The ground-state spin of spins 2 on a trivalent cage of 3 quadrilaterals, 6 pentagons and 1 hexagon

All 16 sites have spin s = 2. H = Σ J Sᵢ·Sⱼ over 24 bonds:
J = 1 on the path 1–2–…–16, 1–4, 1–7, 2–9, 3–15, 5–16, 6–12, 8–11, 10–14, 13–16
Without diagonalizing, which total spin from 0 to 32 has the least energy E(S)? M is the total Sᶻ.

Bounds are rounded outwards (lower ones down, upper ones up). Differences and the percentage come from the printed bounds.

Lieb–Mattis fails on the loop 1–2–9–8–7–1, with its 5 antiferromagnetic bonds. A best collinear state turns 2, 4, 6, 8, 10, 13, 15 down and frustrates 1–7, 5–16, 11–12, for an energy −96 + 2×12 = −72 and |M| = 4. A matrix-product state certifies E(1) ≤ −90.481. Any sector with a lower bound above that is out.

Split H − 6M into solvable pieces, whose minima add up to a lower bound. S(A) sums the spins on the sites A, and a ⊗ b → c gives the sizes of two spins and of their sum. M′ is a piece's own M:
  S₁·S₇ − 2M′ is least at 2 ⊗ 2 → 1: −5 − 2×1 = −7; likewise S₄·S₅, S₅·S₁₆, S₇·S₈, S₁₁·S₁₂ and S₁₂·S₁₃
  S₂·S₉ − 2M′ is least at 2 ⊗ 2 → 1: −5 − 2×1 = −7; likewise S₃·S₁₅ and S₁₀·S₁₄
  S₅·S₆ − 2M′ is least at 2 ⊗ 2 → 1: −5 − 2×1 = −7; likewise S₆·S₇ and S₆·S₁₂
  S(1,3)·S(2,4) − 4M′ is least at 4 ⊗ 4 → 3: −14 − 4×3 = −26; likewise S(8,10)·S(9,11) and S(13,15)·S(14,16)
The pieces' fields total 4 + 2 = 6 on 1, 2, 3, 4, 8, 9, 10, 11, 13, 14, 15, 16; 3×2 = 6 on 5, 6, 7, 12. The sum is −6×7 − 3×7 − 3×7 − 3×26 = −162, so at M = S, E(S) ≥ −162 + 6S. That reaches −90.481 at S ≈ 11.92, and excludes S ≥ 12.

A moment bound minimizes ⟨H⟩ requiring only ⟨O†O⟩ ≥ 0 for spin polynomials O of a given degree (at degree 3, scalars and vectors on connected sites), and that S² acts as S(S+1) in the moments used. Optimality adds two facts about a sector's lowest state: ⟨[H, Sᵢ·Sⱼ×Sₖ]⟩ = 0, and ⟨[O, [H, O]]⟩ ≥ 0 for O = Σ c Sᵢ·Sⱼ. Certified bounds on E(S) (costs are for S = 1), with a dash where one wasn't run:
S | multiplets | degree 1 (24 moments, <0.1 s) ≥ | degree 2 (1280, 6 s) ≥ | + optimality (1280, 7 s) ≥ | + degree 3 (4405, 55 s) ≥ | trial ≤
0 | 1.6×10⁸ | −115.638 | −93.104 | −92.656 | −91.780 | −90.463
1 | 4.6×10⁸ | −115.466 | −92.851 | −92.397 | −91.519 | −90.481
2 | 7.3×10⁸ | −114.852 | −92.228 | −91.773 | −90.897 | −89.708
3 | 9.3×10⁸ | −113.852 | −91.243 | −90.786 | −89.904 | –
4 | 1.1×10⁹ | −112.505 | −89.899 | – | – | –
5 | 1.1×10⁹ | −110.820 | −88.196 | – | – | –
6 | 1.1×10⁹ | −108.799 | −86.137 | – | – | –
7 | 1.0×10⁹ | −106.441 | −83.719 | – | – | –
8 | 9.3×10⁸ | −103.746 | −80.937 | – | – | –
9 | 7.9×10⁸ | −100.714 | −77.782 | – | – | –
10 | 6.5×10⁸ | −97.346 | −74.243 | – | – | –
11 | 5.1×10⁸ | −93.640 | −70.312 | – | – | –
The spins not listed are already excluded.

Degree 1 removes none; degree 2 removes S = 4 to 11; optimality removes none; degree 3 removes S = 3. E(1) is enclosed to 1.038 (1.1% of 90.481). The bounds don't decide among S = 0, 1 and 2. The trial energy for S = 0 is 0.018 above that for 1, and E(0) is enclosed to 1.317. The collinear 4 is ruled out.

Uncertified mean ⟨Sᶻᵢ⟩ at M = S = 1 in the last relaxation (trial state in brackets): −0.10 (−0.19) on {1,4,8,11,13,16}, 0.08 (0.07) on {2,3,9,10,14,15}, 0.56 (0.91) on {5,7,12}, −0.57 (−0.98) on {6}. Over all sites they add up to M, apart from rounding.